One electron on the bare nuclei of C₅H₆ (SMILES C#C/C=C/C)

The 11 nuclei of C₅H₆ are fixed by this idealized Z-matrix, in bohr and degrees:
C1
C2 C1 2.25
C3 C2 2.7 C1 180
C4 C3 2.55 C2 121
C5 C4 2.8 C3 124 C2 180
H6 C1 2 C2 180
H7 C3 2.05 C2 118 C4 180
H8 C4 2.05 C3 120 C2 0
H9 C5 2.05 C4 110 C3 −120
H10 C5 2.05 C4 112 C3 0
H11 C5 2.05 C4 110 C3 120
One nonrelativistic electron in ℝ³ has H = −½Δ − Σ Zᵢ/rᵢ in atomic units. We enclose the deepest levels of this ion, C₅H₆³⁵⁺.

Bounds are rounded outwards (lower ones down, upper ones up). Percentages come from the printed numbers.

Near a nucleus Z, the other 10 attract by Φ + U₁ + U₂ + …, where the multipole Uₗ has the angular mean square (Mₗrˡ)²/(2l+1), so M₁ is the field. Its 1s level should be near e = −Z²/2 − Φ. Distances are shown rounded, but all sums use them unrounded.
C1: Φ = 6/2.25 + 6/4.95 + 6/6.63 + 6/9.35 + 1/2 + 1/6.18 + 1/6.60 + 2×1/10.4 + 1/9.94 ≈ 6.531, so e ≈ −24.531. The fields, 1.2 from C2, 0.25 from H6, 0.24 from C3, 0.14 from C4 and 6 more, combine to M₁ = 1.45; M₂ = 0.733 and M₃ = 0.185.
C2: Φ = 6/2.25 + 6/2.7 + 6/4.57 + 6/7.20 + 1/4.25 + 1/4.09 + 1/4.99 + 2×1/8.34 + 1/7.69 ≈ 8.086, so e ≈ −26.086. The fields, 1.2 from C1, 0.82 from C3, 0.29 from C4, 0.12 from C5 and 6 more, combine to M₁ = 0.203; M₂ = 0.917 and M₃ = 0.117.
C3: Φ = 6/4.95 + 6/2.7 + 6/2.55 + 6/4.73 + 1/6.95 + 1/2.05 + 1/3.99 + 2×1/6.04 + 1/4.998 ≈ 8.470, so e ≈ −26.470. The fields, 0.92 from C4, 0.82 from C2, 0.27 from C5, 0.24 from C1 and 6 more, combine to M₁ = 0.830; M₂ = 0.538 and M₃ = 0.259.
C4: Φ = 6/6.63 + 6/4.57 + 6/2.55 + 6/2.8 + 1/8.55 + 1/4.01 + 1/2.05 + 2×1/3.996 + 1/4.04 ≈ 8.315, so e ≈ −26.315. The fields, 0.92 from C3, 0.77 from C5, 0.29 from C2, 0.24 from H8 and 6 more, combine to M₁ = 0.783; M₂ = 0.530 and M₃ = 0.240.
C5: Φ = 6/9.35 + 6/7.20 + 6/4.73 + 6/2.8 + 1/11.3 + 1/5.20 + 1/4.13 + 3×1/2.05 ≈ 6.874, so e ≈ −24.874. The fields, 0.77 from C4, 0.27 from C3, 0.24 from H9, 0.24 from H10 and 6 more, combine to M₁ = 1.03; M₂ = 0.241 and M₃ = 0.210.

Cutting space into disjoint balls and their exterior, with Neumann conditions, lowers every level. For a nucleus alone in a ball of radius d, the slopes of hydrogen's regular s and p solutions at Zd give floors, in units of Z²: C (d = 0.9) has its first two levels above −0.504×36 and −0.183×36; H (d = 0.6) has no level under −2.557. In C3's ball the others attract by at most Σ Z/(distance − 0.9) ≈ 6/4.05 + 6/1.8 + 6/1.65 + 6/3.83 + 1/6.05 + 1/1.15 + 1/3.09 + 2×1/5.14 + 1/4.10, which rounds up to 12.1. The exterior's potential is harmonic, so it is lowest on some ball's surface. For each ball, here are that attraction, the floors under its first two levels, and the floor under the potential on its surface.
ball | others | first | second | surface
C1 | 9.3 | −27.5 | −15.9 | −16.0
C2 | 11.7 | −29.9 | −18.3 | −18.4
C3 | 12.1 | −30.3 | −18.7 | −18.8
C4 | 11.8 | −30.0 | −18.4 | −18.5
C5 | 9.7 | −27.9 | −16.3 | −16.4
H7 (the worst H) | 11.0 | −13.6 | – | −12.7
So at most 5 levels lie under ρ = −18.8, set by C3's surface, and the ground energy is at least −30.3, against −648 for the united atom.

With that count, Temple's lower bound lies about σ²/(−18.8 − e) under the energy of a trial function with variance σ². A plain 1s has σ² ≈ M₁²/Z² + 9M₂²/2Z⁴ + 45M₃²/Z⁶. The factor 1 + Σ Uₗ(1/(lZ²) + r/((l+1)Z)), over l ≤ L, cancels those multipoles and gains about 9M₁²/4Z⁴ + 15M₂²/2Z⁶ + 525M₃²/8Z⁸.
C1: σ² ≈ 1.45²/36 + 0.733²/288 + 0.185²/1037 ≈ 0.060, and with every remainder bounded it is at most 0.061, costing 0.061/5.73 = 0.011. Polarizing gains 0.0037 + 8.6×10⁻⁵ + 1.3×10⁻⁶, and leaves σ² ≤ 0.0028, 0.00027, 0.00020 for L = 1, 2, 3.
C2: σ² ≈ 0.203²/36 + 0.917²/288 + 0.117²/1037 ≈ 0.0041, and with every remainder bounded it is at most 0.0043, costing 0.0043/7.29 = 0.00059. Polarizing gains 7.2×10⁻⁵ + 0.00014 + 5.3×10⁻⁷, and leaves σ² ≤ 0.0031, 4.4×10⁻⁵, 2.9×10⁻⁵ for L = 1, 2, 3.
C3: σ² ≈ 0.830²/36 + 0.538²/288 + 0.259²/1037 ≈ 0.020, and with every remainder bounded it is at most 0.021, costing 0.021/7.67 = 0.0027. Polarizing gains 0.0012 + 4.7×10⁻⁵ + 2.6×10⁻⁶, and leaves σ² ≤ 0.0012, 0.00011, 2.4×10⁻⁵ for L = 1, 2, 3.
C4: σ² ≈ 0.783²/36 + 0.530²/288 + 0.240²/1037 ≈ 0.018, and with every remainder bounded it is at most 0.019, costing 0.019/7.52 = 0.0025. Polarizing gains 0.0011 + 4.5×10⁻⁵ + 2.3×10⁻⁶, and leaves σ² ≤ 0.0012, 9.6×10⁻⁵, 2.2×10⁻⁵ for L = 1, 2, 3.
C5: σ² ≈ 1.03²/36 + 0.241²/288 + 0.210²/1037 ≈ 0.030, and with every remainder bounded it is at most 0.031, costing 0.031/6.07 = 0.0051. Polarizing gains 0.0018 + 9.3×10⁻⁶ + 1.7×10⁻⁶, and leaves σ² ≤ 0.00042, 0.00011, 4.6×10⁻⁵ for L = 1, 2, 3.

Lehmann's method treats the 5 functions together: if (H−λ)(H−ρ) is negative on the span of m of them, m levels lie between λ and ρ. Terms between sites are bounded by Cauchy–Schwarz. This and Ritz's upper bounds take 0.6 s of interval arithmetic. The table has each level's enclosure without polarization, its widths before rounding as L grows, and the best enclosure.
level | near | L=0 | widths at L=1, 2, 3 | best | width/Φ
1 | C3 | [−26.4730, −26.4702] | 0.0002, 2×10⁻⁵, 1×10⁻⁵ | [−26.471515, −26.471504] | 0.0001%
2 | C4 | [−26.3176, −26.3151] | 0.0002, 2×10⁻⁵, 8×10⁻⁶ | [−26.316248, −26.316239] | 0.0001%
3 | C2 | [−26.08617, −26.08557] | 0.0004, 1×10⁻⁵, 8×10⁻⁶ | [−26.085792, −26.085783] | 0.0001%
4 | C5 | [−24.8787, −24.8737] | 7×10⁻⁵, 2×10⁻⁵, 8×10⁻⁶ | [−24.875577, −24.875568] | 0.0001%
5 | C1 | [−24.542, −24.530] | 0.0005, 5×10⁻⁵, 4×10⁻⁵ | [−24.53456, −24.53451] | 0.0008%

The C levels spread over at least 1.93, from C3 up to C1. To more digits C1's e is in [−24.5307487, −24.5307486], so level 5 lies between 0.00376 and 0.00382 below it. The balls' −30.3 was 14% too low.